Effective mass along ∇x from the ground state's density, in a simple cubic lattice with space group Pm3̄n

In the infinite continuum, H = −∇² + (∇²√ρ)/√ρ has ground state √ρ, where

ρ = 1 − 0.15 C₁ − 0.1 C₂ + 0.4 C₃
C₁ = cos 2x + cos 2y + cos 2z
C₂ = cos 2x cos y − cos 2x cos z + cyclic
C₃ = cos 2x cos y cos z + cyclic

For small k along ∇x the lowest band is φ|k|². Bound φ = m/m*, which is also a mean-field condensate's superfluid fraction at this density. “+ cyclic” adds the two images, under x → y → z → x, of all the terms before it in its sum.

Bounds are rounded outwards (lower ones down, upper ones up). Percentages come from the printed numbers.

For periodic u, the state √ρ exp(iκ(x + u)) has energy κ²J, where J = ⟨ρ|∇(x + u)|²⟩ is a mean over the cell. The best u is exact to order κ², so φ = min J. Subdividing the cell proves 0.12 ≤ ρ ≤ 1.76, so φ ≥ 0.12. By Cauchy–Schwarz, any conserved current also gives a lower bound. A uniform one gives φ ≥ 1/⟨1/ρ⟩ ≥ 0.82, and straight streamlines (Leggett) the mean of each line's harmonic mean, φ ≥ 0.89. At fixed x, ρ averages to 1 − 0.15 cos 2x, so the best u(x) gives the harmonic mean of that, φ ≤ 0.989.

Any u has a residual r = ∇·ρ∇(x + u), and correcting it would lower J by exactly ⟨r (−∇·ρ∇)⁻¹ r⟩. Replacing ρ there by its extremes puts the minimum between J − R/0.12 and J − R/1.76, where R = ⟨r (−∇²)⁻¹ r⟩. These 33 waves are needed, with −∇²f = tf:

wave | t | mean square
f₁ = sin 2x | 4 | 1/2
f₂ = sin 2x cos y − sin 2x cos z | 5 | 1/2
f₃ = sin x cos 2y − sin x cos 2z | 5 | 1/2
f₄ = sin 2x cos y cos z | 6 | 1/8
f₅ = sin x cos 2y cos z + sin x cos y cos 2z | 6 | 1/4
f₆ = sin x cos y + sin x cos z | 2 | 1/2
f₇ = sin 2x cos 2y + sin 2x cos 2z | 8 | 1/2
f₈ = sin 2x cos 2y cos z − sin 2x cos y cos 2z | 9 | 1/4
f₉ = sin 3x cos y + sin 3x cos z | 10 | 1/2
f₁₀ = sin x cos 3y + sin x cos 3z | 10 | 1/2
f₁₁ = sin x cos 3y cos z − sin x cos y cos 3z | 11 | 1/4
f₁₂ = sin 3x cos 2y − sin 3x cos 2z | 13 | 1/2
f₁₃ = sin 2x cos 3y − sin 2x cos 3z | 13 | 1/2
f₁₄ = sin 3x cos 2y cos z + sin 3x cos y cos 2z | 14 | 1/4
f₁₅ = sin 2x cos 3y cos z + sin 2x cos y cos 3z | 14 | 1/4
f₁₆ = sin x cos 3y cos 2z + sin x cos 2y cos 3z | 14 | 1/4
f₁₇ = sin 4x | 16 | 1/2
f₁₈ = sin 4x cos y − sin 4x cos z | 17 | 1/2
f₁₉ = sin 2x cos 3y cos 2z − sin 2x cos 2y cos 3z | 17 | 1/4
f₂₀ = sin x cos 4y − sin x cos 4z | 17 | 1/2
f₂₁ = sin 4x cos y cos z | 18 | 1/8
f₂₂ = sin 3x cos 3y + sin 3x cos 3z | 18 | 1/2
f₂₃ = sin x cos 4y cos z + sin x cos y cos 4z | 18 | 1/4
f₂₄ = sin 3x cos 3y cos z − sin 3x cos y cos 3z | 19 | 1/4
f₂₅ = sin 4x cos 2y + sin 4x cos 2z | 20 | 1/2
f₂₆ = sin 2x cos 4y + sin 2x cos 4z | 20 | 1/2
f₂₇ = sin 4x cos 2y cos z − sin 4x cos y cos 2z | 21 | 1/4
f₂₈ = sin 2x cos 4y cos z − sin 2x cos y cos 4z | 21 | 1/4
f₂₉ = sin x cos 4y cos 2z − sin x cos 2y cos 4z | 21 | 1/4
f₃₀ = sin 3x cos 3y cos 2z + sin 3x cos 2y cos 3z | 22 | 1/4
f₃₁ = sin 2x cos 3y cos 3z | 22 | 1/8
f₃₂ = sin 4x cos 2y cos 2z | 24 | 1/8
f₃₃ = sin 2x cos 4y cos 2z + sin 2x cos 2y cos 4z | 24 | 1/4

∇x·∇C₁ = −2 f₁, ∇x·∇C₂ = −2 f₂ + f₃ and ∇x·∇C₃ = −2 f₄ − f₅. So u = 0 has r = 0.3 f₁ + 0.2 f₂ − 0.1 f₃ − 0.8 f₄ − 0.4 f₅ and R = 0.3²×(1/2)/4 + 0.2²×(1/2)/5 + 0.1²×(1/2)/5 + 0.8²×(1/8)/6 + 0.4²×(1/4)/6 ≈ 0.03625, giving 0.697 ≤ φ ≤ 0.980, which gains nothing from below. Next vary u in f₁, f₄ and f₅.

−∇·(C₁∇f₁) = 4 f₇ + 4 f₁₇
−∇·(C₂∇f₁) = −f₃ + 4 f₈ − 3 f₁₂ + 4 f₁₈
−∇·(C₃∇f₁) = f₅ + 3 f₁₄ + 4 f₂₁
−∇·(C₁∇f₄) = 4 f₄ + 4 f₁₅ + 5 f₂₁
−∇·(C₂∇f₄) = (3/4) f₂ − (5/4) f₈ − (3/2) f₁₁ + (7/4) f₁₃ − (9/4) f₁₈ + (9/4) f₁₉ − (5/2) f₂₄ + (11/4) f₂₇
−∇·(C₃∇f₄) = (3/8) f₅ + (1/8) f₆ + (5/8) f₉ + (5/8) f₁₀ + (7/8) f₁₄ + (7/8) f₁₆ + f₁₇ + (9/8) f₂₂ + (5/4) f₂₅ + (11/8) f₃₀ + (3/2) f₃₂
−∇·(C₁∇f₅) = f₆ + 4 f₁₄ + 4 f₁₆ + 5 f₂₃
−∇·(C₂∇f₅) = (3/4) f₂ + (5/4) f₈ − (3/2) f₁₁ − (7/4) f₁₂ − (9/4) f₁₉ + (9/4) f₂₀ + (5/2) f₂₄ − (11/4) f₂₈ + (11/4) f₂₉
−∇·(C₃∇f₅) = (1/2) f₁ + (3/4) f₄ − (3/8) f₅ − (1/8) f₆ + (1/2) f₇ + (5/8) f₉ − (5/8) f₁₀ + (7/8) f₁₄ + (7/4) f₁₅ − (7/8) f₁₆ + (9/8) f₂₂ + (5/4) f₂₆ + (11/8) f₃₀ + (11/4) f₃₁ + (3/2) f₃₃

With coefficients c₁, c₄ and c₅, J = 1 − 0.3 c₁ + 0.2 c₄ + 0.2 c₅ + 2 c₁² + 0.2 c₁c₅ + 0.675 c₄² + 0.075 c₄c₅ + 1.4625 c₅². Near its minimum, u = 0.08 f₁ − 0.14 f₄ − 0.07 f₅ has J ≈ 0.9668 and
r = −0.006 f₁ + 0.18425 f₂ − 0.108 f₃ − 0.023 f₄ − 0.0015 f₅ − 0.007 f₆ + 0.062 f₇ + 0.04075 f₈ + 0.0525 f₉ + 0.0175 f₁₀ + 0.0315 f₁₁ − 0.01175 f₁₂ − 0.0245 f₁₃ − 0.0645 f₁₄ − 0.035 f₁₅ − 0.0175 f₁₆ + 0.104 f₁₇ + 0.0635 f₁₈ − 0.01575 f₁₉ − 0.01575 f₂₀ − 0.233 f₂₁ + 0.0945 f₂₂ − 0.0525 f₂₃ + 0.0175 f₂₄ + 0.07 f₂₅ + 0.035 f₂₆ − 0.0385 f₂₇ + 0.01925 f₂₈ − 0.01925 f₂₉ + 0.1155 f₃₀ + 0.077 f₃₁ + 0.084 f₃₂ + 0.042 f₃₃.
Then R ≈ 0.00674 (its largest parts being 50% from f₂, 17% from f₃ and 5.6% from f₂₁), so 0.910 ≤ φ ≤ 0.963. The best u has the symmetry of ∇x·∇ρ, and all such waves up to a cutoff give:

symmetrized waves in u | J ≤ | φ ≥ | φ ≤ | width/(1 − φ) | time
6 with t ≤ 6 | 0.963 | 0.941 | 0.961 | 48% | 5 ms
14 with t ≤ 13 | 0.962 | 0.942 | 0.961 | 46% | 5 ms
32 with t ≤ 22 | 0.9592 | 0.9559 | 0.9590 | 7.5% | 0.9 ms
72 with t ≤ 40 | 0.9588 | 0.9575 | 0.9587 | 2.9% | 7 ms
160 with t ≤ 68 | 0.95853 | 0.95827 | 0.95851 | 0.58% | 4 ms
357 with t ≤ 117 | 0.958479 | 0.958444 | 0.958477 | 0.079% | 17 ms
553 with t ≤ 160 | 0.9584727 | 0.9584634 | 0.9584721 | 0.021% | 63 ms

So 1.0433271 ≤ m*/m ≤ 1.0433367. Second order in ρ − 1 gives 1 − 0.03625, which is provably too high, by about 13% of 1 − φ.

Changing the modulation gives:

ρ | second order | certified φ
1 − 0.075 C₁ − 0.05 C₂ + 0.2 C₃ | 0.9909 | [0.9905, 0.9906]
1 + 0.075 C₁ + 0.05 C₂ − 0.2 C₃ | 0.9909 | [0.9909, 0.9910]
1 − 0.1 C₂ + 0.4 C₃ | 0.9750 | [0.9749, 0.9750]
1 − 0.15 C₁ + 0.4 C₃ | 0.9688 | [0.9637, 0.9638]
1 − 0.15 C₁ − 0.1 C₂ | 0.9838 | [0.9829, 0.9830]